Euler–Rayleigh sums for a confined well in two dimensions

(a) A particle in two dimensions is kept in r < 1, with ψ = 0 at r = 1. It has H = p² − λv, with ħ = 1 and v = 4 − r. Enclose the coupling λ₁ above which it has a negative level. Also bound the next such coupling λ₂ with the same symmetry.
(b) As in (a), with v = 4 − r².
(c) As in (a), with v = 4 − r⁴.

Bounds are rounded outwards (lower ones down, upper ones up). Gaps and percentages come from the rounded numbers as printed.

(a) The lowest state f is radial. Here ∇²f = f″ + f′/r, with weight r. The wall sets f(1) = 0. The regular solution of −∇²f = λvf is Σ(−λ)ᵏfₖ, with f₀ = 1, and each rⁿ in vfₖ puts rⁿ⁺²/((n + 2)²) into fₖ₊₁. With cₖ = fₖ(1), Σ(−λ)ᵏcₖ is entire of order ½ and equals Π(1 − λ/λⱼ). Newton's identities give sₖ = Σλⱼ⁻ᵏ, and sₖ^(−1/k) < λ₁ < sₖ₋₁/sₖ.

Order 1:
  f₁ = r² − r³/9
  c₁ = 1 − 1/9 = 8/9
  s₁ = c₁ = 8/9
so λ₁ ≥ 1.125.

Order 2:
  f₂ = r⁴/4 − 13r⁵/225 + r⁶/324
  c₂ = 1/4 − 13/225 + 1/324 = 791/4050
  s₂ = c₁s₁ − 2c₂ = 64/81 − 791/2025 = 809/2025
so λ₁ ≥ 1.582 and λ₁ ≤ 2.225.

Order 3:
  f₃ = r⁶/36 − 433r⁷/44100 + 71r⁸/64800 − r⁹/26244
  c₃ = 1/36 − 433/44100 + 71/64800 − 1/26244 = 4890943/257191200
  s₃ = c₁s₂ − c₂s₁ + 3c₃ = 6472/18225 − 3164/18225 + 4890943/85730400 = 818071/3429216
so λ₁ ≥ 1.6123 and λ₁ ≤ 1.6747.

So 1.6123 ≤ λ₁ ≤ 1.6747, a gap of 3.9% of λ₁ itself. Numerically (uncertified) λ₁ ≈ 1.61613. On the same scale the lower bounds 1.1250, 1.5820 and 1.6123 miss it by 30%, 2.1% and 0.24%, and the upper bounds 2.2250 and 1.6747 by 38% and 3.6%.

Removing the first term from s₂, which works best, gives λ₂ ≥ (809/2025 − 1/1.6747²)^(−1/2) ≥ 4.8, against about 8.67 (uncertified).

(b) Order 1:
  f₁ = r² − r⁴/16
  c₁ = 1 − 1/16 = 15/16
  s₁ = c₁ = 15/16
so λ₁ ≥ 1.066.

Order 2:
  f₂ = r⁴/4 − 5r⁶/144 + r⁸/1024
  c₂ = 1/4 − 5/144 + 1/1024 = 1993/9216
  s₂ = c₁s₁ − 2c₂ = 225/256 − 1993/4608 = 2057/4608
so λ₁ ≥ 1.496 and λ₁ ≤ 2.101.

Order 3:
  f₃ = r⁶/36 − 7r⁸/1152 + 89r¹⁰/230400 − r¹²/147456
  c₃ = 1/36 − 7/1152 + 89/230400 − 1/147456 = 27133/1228800
  s₃ = c₁s₂ − c₂s₁ + 3c₃ = 10285/24576 − 9965/49152 + 27133/409600 = 28877/102400
so λ₁ ≥ 1.5249 and λ₁ ≤ 1.583.

So 1.5249 ≤ λ₁ ≤ 1.5830, a gap of 3.8% of λ₁ itself. Numerically (uncertified) λ₁ ≈ 1.52839. On the same scale the lower bounds 1.0660, 1.4960 and 1.5249 miss it by 30%, 2.1% and 0.23%, and the upper bounds 2.1010 and 1.5830 by 37% and 3.6%.

Removing the first term from s₂, which works best, gives λ₂ ≥ (2057/4608 − 1/1.583²)^(−1/2) ≥ 4.5, against about 8.27 (uncertified).

(c) Order 1:
  f₁ = r² − r⁶/36
  c₁ = 1 − 1/36 = 35/36
  s₁ = c₁ = 35/36
so λ₁ ≥ 1.028.

Order 2:
  f₂ = r⁴/4 − 5r⁸/288 + r¹²/5184
  c₂ = 1/4 − 5/288 + 1/5184 = 1207/5184
  s₂ = c₁s₁ − 2c₂ = 1225/1296 − 1207/2592 = 1243/2592
so λ₁ ≥ 1.444 and λ₁ ≤ 2.028.

Order 3:
  f₃ = r⁶/36 − 23r¹⁰/7200 + 47r¹⁴/508032 − r¹⁸/1679616
  c₃ = 1/36 − 23/7200 + 47/508032 − 1/1679616 = 50770061/2057529600
  s₃ = c₁s₂ − c₂s₁ + 3c₃ = 43505/93312 − 42245/186624 + 50770061/685843200 = 53820359/171460800
so λ₁ ≥ 1.4714 and λ₁ ≤ 1.5278.

So 1.4714 ≤ λ₁ ≤ 1.5278, a gap of 3.8% of λ₁ itself. Numerically (uncertified) λ₁ ≈ 1.47481. On the same scale the lower bounds 1.0280, 1.4440 and 1.4714 miss it by 30%, 2.1% and 0.23%, and the upper bounds 2.0280 and 1.5278 by 38% and 3.6%.

Removing the first term from s₂, which works best, gives λ₂ ≥ (1243/2592 − 1/1.5278²)^(−1/2) ≥ 4.4, against about 7.95 (uncertified).